Saturation field of competing exchange on an eight-coordinated hexagonal net, J = (1, −1)

Spins 1/2 sit on an infinite eight-coordinated hexagonal net. Its 3D cell has three sites (A1 to A3), and A2(0,0,−1) is A2 shifted by (0,0,−1) cells. Each cell's twelve bonds form two symmetry classes:
class 1, J₁ = 1: A1–A2(0,0,−1), A1–A2(−1,0,−1), A1–A3(0,0,1), A1–A3(−1,−1,1), A2–A3, A2–A3(0,−1,0) (making separate nets)
class 2, J₂ = −1: A1–A2, A1–A2(−1,0,0), A1–A3, A1–A3(−1,−1,0), A2–A3(0,0,1), A2–A3(0,−1,1) (making a connected net)
H = Σ J Sᵢ·Sⱼ − h Σ Sᶻᵢ counts each bond once, with ħ = 1. Bound h*, the least h at which the fully polarized state is a ground state.

Bounds are rounded outwards (lower ones down, upper ones up). Gaps and percentages come from the printed bounds.

Let p₁, p₂ average the singlet projector Π = 1/4 − S·S by class, and n average ν = 1/2 − Sᶻ. A cell's energy exceeds the polarized state's by −6p₁ + 6p₂ + 3hn. Since 0 ≤ Πᵢⱼ ≤ νᵢ + νⱼ, and the antiferromagnetic couplings sum to 4 at A1, h* ≤ 4.

Give a magnon, or one flipped spin, the amplitudes u = 1, 0, 1 on A1, A2, A3, changing sign with each step along the third axis. A bond's Π is then (Δu)²/2, and by class Σ(Δu)² is 4 × 1² + 2 × 2² = 12 and 4 × 1² = 4. So h* ≥ (12 − 4)/(2 × 2) = 2.

Each of these optimized states lies below the polarized one for h under its entry, by interval arithmetic.
state | h* ≥
one magnon, with Bloch phases (0°, 0°, 133°) per cell | 2.249
nine unentangled spins, repeated by (1,0,0) (0,1,0) (0,0,3), with n = 0.06 | 2.091
A search for compact bound states of two, three or four magnons found none that beats one magnon.

Spread the coefficients of −6p₁ + 6p₂ + 3hn over a cluster to make an operator W, perhaps with added terms whose weights cancel over equivalent places. If W ≥ 0, then summing its symmetry copies shows that no state lies below the polarized one, so h* ≤ h. Here are six of 50 clusters tried with tuned weights, each the best trade-off of bound and simplicity in its size range, except IV, picked as a weaker contrast:
I, a triangle with two of its 16 neighbours: A1, A2, A3, A2(0,0,−1), A3(0,0,1)
II, a triangle with four of its 16 neighbours: A1, A2, A3, A2(0,0,−1), A3(0,0,1), A1(1,0,0), A1(1,1,0)
III, a triangle with six of its 16 neighbours: A1, A2, A3, A2(0,0,−1), A3(0,0,1), A1(0,0,1), A1(0,0,−1), A2(−1,0,0), A3(−1,−1,0)
IV, A1 with its eight neighbours: A1, A2, A3, A2(−1,0,0), A3(−1,−1,0), A2(0,0,−1), A3(0,0,1), A2(−1,0,−1), A3(−1,−1,1)
V, A1 with its eight neighbours and three further sites: A1, A2(−1,0,0), A3(−1,−1,0), A2(−1,0,−1), A3, A2, A3(−1,−1,1), A3(0,0,1), A1(0,0,1), A2(0,0,−1), A1(0,0,−1), A2(−1,−1,0)
VI, a class-2 bond with ten of its twelve neighbours and two further sites: A1, A2, A3, A3(0,0,1), A1(0,0,1), A2(0,0,−1), A3(0,−1,0), A3(−1,−1,1), A1(1,0,0), A2(−1,0,0), A3(−1,−1,0), A3(0,−1,1), A1(0,0,−1), A2(0,0,1)
The table has the best h at which a search by Newton's method certified each, to 0.001, with the number of free weights in brackets.
cluster | sites | equal weights | tuned weights | added pair terms | added three-site terms | gap relative to 2.249 | seconds
I | 5 | 3.038 | 2.739 (4) | 2.737 (8) | 2.733 (16) | 22% | 0.4
II | 7 | 3.533 | 2.600 (7) | 2.566 (15) | 2.504 (34) | 11% | 2
III | 9 | 3.178 | 2.505 (11) | 2.461 (31) | 2.420 (106) | 7.6% | 11
IV | 9 | 4.174 | 2.552 (4) | 2.514 (10) | 2.427 (22) | 7.9% | 3
V | 12 | 3.415 | 2.441 (33) | not run | not run | 8.5% | 5
VI | 14 | 2.903 | 2.425 (19) | 2.373 (81) | not run | 5.5% | 48

At h = 2.51, number the sites of III from 1 to 9 and share out these weights evenly:
Π, class 1, total −6: −1.05 over 1–4, 1–5; −1.09 over 2–3; −1.67 over 2–6, 3–7; −1.51 over 6–8, 7–9; −0.68 over 8–9
Π, class 2, total 6: 2.19 over 1–2, 1–3; 1.22 over 1–8, 1–9; 1.69 over 2–5, 3–4; 0.9 over 4–7, 5–6
ν, total 7.53: 0.11 over 1; 2.51 over 2, 3; 0.24 over 4, 5; 2.49 over 6, 7; 2.18 over 8, 9
With 1 to 6 flipped spins, W's lowest levels are 0.0030, 0.0042, 0.0028, 0.23, 0.86, 1.7, and no other sector of flipped spins goes below the least of them. Interval Cholesky factorization proves W ≥ 0.0027 outside the polarized state, where it vanishes, so h* ≤ 2.51. The table's 2.505 comes from a separate certificate at that h, with the weights tuned to seven decimals.

The best upper bound is the table's entry for VI with added pair terms, whose certificate isn't printed. So 2.249 ≤ h* ≤ 2.373. Cluster VI closes 93% of the distance from 4 to 2.249. No state tried beats the single magnon's 2.249, but the bounds leave room for one.